Free energy of the four-level solid-on-solid model on the triangular lattice

The infinite triangular lattice has a site at each integer (x,y). Bonds join sites that differ by (1,0), (0,1) or (1,−1). Each site has a height h = 0 to 3, with steps gᵢⱼ = |hᵢ − hⱼ|, and eᵢ is 1 at either wall (h = 0 or 3) and 0 between them. The Boltzmann weight has a factor (5/6)^gᵢⱼ for each bond and 2^eᵢ for each site. Z sums these weights on a box of N sites with free boundaries. Bound p = lim (ln Z)/N, which is −βf per site.

Bounds are rounded outwards (lower ones down, upper ones up). Gaps and percentages come from the printed numbers.

Give the states 0, 1, 2, 3 independent probabilities (5/18, 2/9, 2/9, 5/18) on every site. By Gibbs–Bogoliubov, p is at least any state's entropy plus its mean log weight, here 1.3801 + (211/54) ln(5/6) + (5/9) ln 2, so p ≥ 1.0527.

Order the sites by y, then x, and write the weight as a product of one factor W per site, which depends on that site and on a few earlier ones, its shield. Summing over the last site turns its W into a number R(shield), and so on backwards, so each site multiplies Z by between min R and max R. Moving a positive factor from some sites in one W to their translates in another leaves p unchanged, and can make R more even. Site 0 is the origin, and its shield is the first k of 1, 2, … = (−1,0), (1,−1), (0,−1), (2,−1), (3,−1), (−2,0), (4,−1). Shield states are listed up to reflecting the heights.

With nothing moved, only the sites that interact with site 0 matter.
W = (5/6)^(g₀₁ + g₀₂ + g₀₃) · 2^e₀. The 32 sums run from R(003) = 1.157 + 0.482 + 0.402 + 0.670 = 2.711 to R(111) = 1.157 + 1 + 0.579 + 0.670 = 3.406.
Hence, rounding outwards, 2.711 ≤ e^p ≤ 3.406, and 0.997 ≤ p ≤ 1.226.

At k = 3, move factors from 2 to 0; 3 to 0; 1,3 to 0,2 and 2,3 to 0,1.
W = (5/6)^(g₀₁ + g₀₂ + g₀₃) · 2^e₀ · (17/18)^(e₀ − e₂) · (23/24)^(e₀ − e₃) · (24/25)^(g₀₁ + g₀₂ − g₁₃ − g₂₃). The 32 sums run from R(030) = 1.157 + 0.533 + 0.444 + 0.670 = 2.804 to R(103) = 1.1356 + 0.7528 + 0.5781 + 0.8038 ≈ 3.270.
Hence, rounding outwards, 2.804 ≤ e^p ≤ 3.271, and 1.031 ≤ p ≤ 1.186.

At k = 4, move factors from 1 to 0; 2 to 0; 1,2 to 0,4; 1,3 to 0,2 and 2,3 to 0,1.
W = (5/6)^(g₀₁ + g₀₂ + g₀₃) · 2^e₀ · (58/59)^(2e₀ − e₁ − e₂) · (23/24)^(g₀₄ − g₁₂) · (27/28)^(g₀₁ + g₀₂ − g₁₃ − g₂₃). The 128 sums run from R(0003) = 1.760 + 0.511 + 0.287 + 0.312 = 2.870 to R(0121) = 1.2236 + 0.7927 + 0.5887 + 0.5867 ≈ 3.192.
Hence, rounding outwards, 2.870 ≤ e^p ≤ 3.192, and 1.054 ≤ p ≤ 1.161.

Next, arbitrary moved factors are optimized for each side separately, the lower one by a local search. The upper bound is then the Markov entropy decomposition, which replaces the entropy per site by that of a site given its shield. Gaps are relative to Δ = p − 1.0492, the gain over uniformly random states, which is 0.0682 at the midpoint of the best bounds.
k | shield states | p ≥ | p ≤ | gap/Δ | time
3 | 32 | 1.073 | 1.163 | 132% | 0.1 s
4 | 128 | 1.104 | 1.131 | 40% | 0.2 s
5 | 512 | 1.107 | 1.128 | 31% | 0.4 s
6 | 2,048 | 1.1135 | 1.1213 | 11% | 2 s
7 | 8,192 | 1.1146 | 1.1202 | 8.2% | 27 s

Adding (2,−1) at k = 4 divides the gap by 3.3, while adding (3,−1) at k = 5 removes 22% of it. The Bethe approximation, 1.1012, lies 20% of Δ below the best lower bound. At k = 5, the upper bound is 1.226 with nothing moved, 1.206 with one-site factors and 1.128 with pairs, as with all factors.

The local distribution that attains the k = 7 upper bound has, uncertified, ⟨gᵢⱼ⟩ = 1.025 and ⟨eᵢ⟩ = 0.615, against 1.302 and 0.556 in the product state. With the weight 2^(eᵢ) changed to w^(eᵢ), w = 5/3 gives p ≤ 1.0144 and w = 12/5 gives p ≤ 1.2382. As p is convex in ln w, with slope ⟨eᵢ⟩, chords to p ≥ 1.1146 prove 0.54 ≤ ⟨eᵢ⟩ ≤ 0.68, averaged over sites.